The bottom of a frustrated band on an infinite decorated chain of three sites per cell

The operator cᵢ† puts a particle on site i. H is the sum of h over all shifts of the site numbers by multiples of 3. Enclose the lowest one-particle energy E₀ for
  (a) h = (−c₁†c₂ + c₂†c₃ + c₂†c₅ + c₂†c₆ − c₃†c₅ + h.c.) + 2c₃†c₃
  (b) h = (c₁†c₂ + c₂†c₃ + c₂†c₅ − c₂†c₆ + c₃†c₅ + h.c.) + c₁†c₁ − c₂†c₂
  (c) h = (−c₁†c₂ − c₂†c₃ + 2c₂†c₅ − c₂†c₆ − c₃†c₅ + h.c.) + 2c₁†c₁ − c₂†c₂ + 2c₃†c₃
  (d) h = (c₁†c₂ − c₂†c₃ − c₂†c₅ + c₂†c₆ − 2c₃†c₅ + h.c.) − c₁†c₁ + 2c₂†c₂

Bounds are rounded outwards (lower ones down, upper ones up). Percentages come from the rounded numbers as printed.

(a) For amplitudes that gain a phase z = exp(ik) per cell, H becomes
  [0, −1, 0]
  [−1, z + z⁻¹, 1 + z − z⁻¹]
  [0, 1 + z⁻¹ − z, 2]
Making every hopping negative can only lower E₀, as replacing ψ by |ψ| shows. The least ratio Hψ/ψ of any positive ψ is then a lower bound (Barta). With all hoppings negative and z = 1, (1, 2, 1) goes to (−2, −8, −4), so E₀ ≥ −4.

With the true signs, and x = cos k in [−1, 1], the leading minors of H + 2.7 are
  2.7
  5.4x + 6.29 ≥ 0.89, least at x = −1
  10.8x² + 25.38x + 16.063 ≥ 1.483, least at x = −1
The last is never negative and the others are positive, so by Sylvester's criterion E₀ ≥ −2.7. But det(H + 2.6) = 10.4x² + 23.92x + 13.496 is −0.024 at x = −1, so a level lies below −2.6.

Hence −2.7 ≤ E₀ ≤ −2.6, a gap of 3.1% of the upper bound's depth below the spectrum's mean (at 2/3). Numerically (uncertified) E₀ ≈ −2.6017, so the lower bound has 98% of the slack.

(b) Now H(z) is
  [1, 1, 0]
  [1, −1 + z + z⁻¹, 1 − z + z⁻¹]
  [0, 1 − z⁻¹ + z, 0]
With all hoppings negative and z = 1, (1, 5, 3) goes to (−4, −25, −15), so E₀ ≥ −5.

With the true signs, the leading minors of H + 3.6 are
  4.6
  9.2x + 10.96 ≥ 1.76, least at x = −1
  18.4x² + 33.12x + 16.456 ≥ 1.552, least at x = −0.9
So E₀ ≥ −3.6. But det(H + 3.5) = 18x² + 31.5x + 13.375 is −0.395 at x = −0.9, so a level lies below −3.5.

Hence −3.6 ≤ E₀ ≤ −3.5, a gap of 2.9% of the upper bound's depth below the spectrum's mean (at 0). Numerically E₀ ≈ −3.5214, so the lower bound has 79% of the slack.

(c) Now H(z) is
  [2, −1, 0]
  [−1, −1 + 2z + 2z⁻¹, −1 − z − z⁻¹]
  [0, −1 − z⁻¹ − z, 2]
With all hoppings negative and z = 1, (1, 8, 3) goes to (−6, −50, −18), so E₀ ≥ −25/4 = −6.25.

With the true signs, the leading minors of H + 5.3 are
  7.3
  29.2x + 30.39 ≥ 1.19, least at x = −1
  −29.2x² + 183.96x + 214.547 ≥ 1.387, least at x = −1
So E₀ ≥ −5.3. But det(H + 5.2) = −28.8x² + 178.56x + 203.328 is −4.032 at x = −1, so a level lies below −5.2.

Hence −5.3 ≤ E₀ ≤ −5.2, a gap of 1.6% of the upper bound's depth below the spectrum's mean (at 1). Numerically E₀ ≈ −5.2749, so the upper bound has 75% of the slack.

(d) Now H(z) is
  [−1, 1, 0]
  [1, 2 − z − z⁻¹, −1 + z − 2z⁻¹]
  [0, −1 + z⁻¹ − 2z, 0]
With all hoppings negative and z = 1, (1, 3, 3) goes to (−4, −13, −12), so E₀ ≥ −13/3 ≥ −4.34.

With the true signs, the leading minors of H + 2.8 are
  1.8
  −3.6x + 7.64 ≥ 4.04, least at x = 1
  14.4x² − 13.68x + 3.392 ≥ 0.143, least at x = 0.475
So E₀ ≥ −2.8. But det(H + 2.7) = 13.6x² − 12.58x + 1.873 is −1.017 at x = 0.5, so a level lies below −2.7.

Hence −2.8 ≤ E₀ ≤ −2.7, a gap of 3.3% of the upper bound's depth below the spectrum's mean (at 1/3). Numerically E₀ ≈ −2.7886, so the upper bound has 89% of the slack.